Bounds on ground-state correlations in the Kondo–Hubbard model on the dimerized chain at n = 2/3

Spin-½ electrons move on an infinite one-dimensional lattice with sites A and B in each cell. Each site i also has a localized spin ½, labelled i′. Each cell's bonds, with the far end's cell offset in brackets, are of two types:
  α (strong): A–B, with t = 1
  β (weak): B–A(1), with t = 0.3
Each site has two bonds.

  H = −Σ_bonds t T_ij + Σ_sites [U d_i + J_K S_i·S_i′],

with T_ij = Σ_σ (c†_iσ c_jσ + h.c.), n_i = n_i↑ + n_i↓, d_i = n_i↑ n_i↓ and S_i the spin at i. Here U = 12 and J_K = 2. There are n = 2/3 electrons per site, or 4/3 per cell, and e is the ground-state energy per site. What can be proved about ⟨S(A0)·S(A0′)⟩ and ⟨d(A0)⟩ and about other local means, in any ground state averaged over the translations and point symmetries of H? Sites are named by position, so B1 is site B of cell 1.

Bounds and proved ranges are rounded outwards (lower ends down, upper ends up), and a tiny safety margin can shift even round values. Percentages and ratios come from the printed numbers.

Averaging also over spin rotations changes none of the means bounded here. The state's expectation values (moments) have the given density, and obey four more kinds of constraint. Minimizing and maximizing a mean over all symmetric moments that do so is a semidefinite program, whose dual certifies the range.

Positivity: ⟨O†O⟩ ≥ 0 for every O on one bond, and for all linear combinations of the following. Operators are taken from windows: those of radius 0 to 2, counted in bonds, around the sites B0 A1 hold 2, 4 and 6 sites. The largest supplies c_i; {b_i, S_i′ c_i}. That of radius 1 supplies S_i; {n_i, n_i², S_i S_i′}; c_i c_i; c†_i c_j; c_i c_j; ñ_i c_j; S_i c_j; c†_i c_j c_j; S_i S_j; c†_i c_j c_k. Here a pair i, j is a bond; a triple i, j, k is any three connected sites; ñ_i = n_i − 1; b_iσ = (2n_i,−σ − 1)c_iσ. Adjoints and all spin components are included, and an index may be primed. These involve 574 moments and give e ≥ −1.3030.

Energy: a ground state lies below every trial state. Uncorrelated sites, filled at random so as to minimize just the on-site terms, have energy −1. A Fermi sea among frozen local spins (a net spin of 0.17 per site) gives e ≤ −0.7165. Matrix-product states of bond dimension 16 and 40 give e ≤ −1.2846 and −1.2850, the last with Sᶻ = 1/3 per cell. So the moments' energy is held below −1.2850.

Stationarity: ⟨[H, O]⟩ = 0 for every number-conserving O. A search among O of low degree gave 29 independent equations with no new moments, raising the bound to −1.3019.

Stability: the state is a ground state of H − μN for some chemical potential μ, so ⟨O†[H − μN, O]⟩ ≥ 0. This is imposed for linear combinations of one-site operators from the window of radius 1. Since μ is unknown, they have to conserve N. For Hermitian O it is the sum rule ⟨[O, [H, O]]⟩ ≥ 0, and with X_ij = Σ_σ (c†_iσ c_jσ + h.c.) n_i,−σ:
  O = n(A1) gives ⟨T(A1,B1)⟩ + 0.3⟨T(B0,A1)⟩ ≥ 0;
  O = d(A1) gives ⟨X(A1,B1)⟩ + 0.3⟨X(B0,A1)⟩ ≥ 0;
  O = Sᶻ(A1) gives −(4/3)⟨S(A1)·S(A1′)⟩ + 0.25⟨T(A1,B1)⟩ + 0.075⟨T(B0,A1)⟩ ≥ 0.

The table has the proved ranges as constraints are added, and then as some are weakened again.
constraints | ⟨S(A0)·S(A0′)⟩ | ⟨d(A0)⟩ | seconds
single bonds and energy | −0.4973 to −0.4037 | 0.0000 to 0.0114 | 0.2
positivity and energy | −0.4910 to −0.4430 | 0.0000 to 0.0041 | 2
+ stationarity | −0.4797 to −0.4580 | 0.0005 to 0.0023 | 2
+ stability | −0.4797 to −0.4581 | 0.0005 to 0.0023 | 3
all four, with the mean-field ceiling −0.7165 | −0.4974 to −0.3611 | 0.0003 to 0.0443 | 3
no energy ceiling | −0.4974 to 0.0001 | 0.0003 to 0.3334 | 3
no energy ceiling and no stability | −0.4974 to 0.1667 | 0.0000 to 0.3334 | 2
For ⟨S(A0)·S(A0′)⟩, stationarity narrows the range by 55%. With no ceiling it is 23 times as wide, and there stability cuts 25% of the range.

With all constraints, and P_ij = c†_i↑ c†_i↓ c_j↓ c_j↑ + h.c., the proved ranges are these, beside uncertified values.
mean | bonds apart | proved range | best trial state | mean field
⟨d(A0)⟩ | 0 | 0.0005 to 0.0023 | 0.0008 | 0.0000
⟨T(A0,B0)⟩ | 1 | 0.552 to 0.638 | 0.610 | 0.651
⟨T(B0,A1)⟩ | 1 | 0.211 to 0.474 | 0.269 | 0.386
⟨T(A0,A1)⟩ | 2 | −0.310 to 0.001 | −0.119 | −0.276
⟨S(A0)·S(A0′)⟩ | 0 | −0.4797 to −0.4581 | −0.4749 | −0.1667
⟨S(A0′)·S(B0′)⟩ | 1 | 0.040 to 0.131 | 0.111 | 0.250
⟨S(A0)·S(B0)⟩ | 1 | −0.026 to 0.010 | −0.006 | 0.085
⟨S(B0′)·S(A1′)⟩ | 1 | −0.161 to 0.132 | 0.058 | 0.250
⟨S(B0)·S(A1)⟩ | 1 | −0.042 to 0.038 | 0.003 | 0.102
⟨S(A0′)·S(A1′)⟩ | 2 | −0.309 to 0.250 | 0.041 | 0.250
⟨S(A0)·S(A1)⟩ | 2 | −0.111 to 0.111 | 0.003 | 0.106
⟨n(B0) n(A1)⟩ | 1 | 0.329 to 0.493 | 0.405 | 0.407
⟨n(A0) n(B0)⟩ | 1 | 0.329 to 0.370 | 0.336 | 0.339
⟨n(A0) n(A1)⟩ | 2 | 0.327 to 0.543 | 0.425 | 0.425
⟨P(B0,A1)⟩ | 1 | −0.0034 to 0.0036 | 0.0001 | 0.0000
⟨P(A0,B0)⟩ | 1 | −0.0012 to 0.0041 | 0.0015 | 0.0000

The sign of the spin correlation is antiferromagnetic for ⟨S(A0)·S(A0′)⟩, and ferromagnetic for ⟨S(A0′)·S(B0′)⟩, and left open for ⟨S(A0)·S(B0)⟩, ⟨S(B0′)·S(A1′)⟩, ⟨S(B0)·S(A1)⟩, ⟨S(A0′)·S(A1′)⟩ and ⟨S(A0)·S(A1)⟩. The ranges prove, for instance, ⟨T(A0,B0)⟩ > ⟨T(B0,A1)⟩, ⟨S(A0′)·S(B0′)⟩ > ⟨S(A0)·S(B0)⟩ and ⟨S(A0′)·S(B0′)⟩ > ⟨S(B0)·S(A1)⟩. They exclude the mean-field value of 7 of these means. The energy itself is known to 5.9% of the 0.2850 gained over the uncorrelated sites: −1.3019 ≤ e ≤ −1.2850.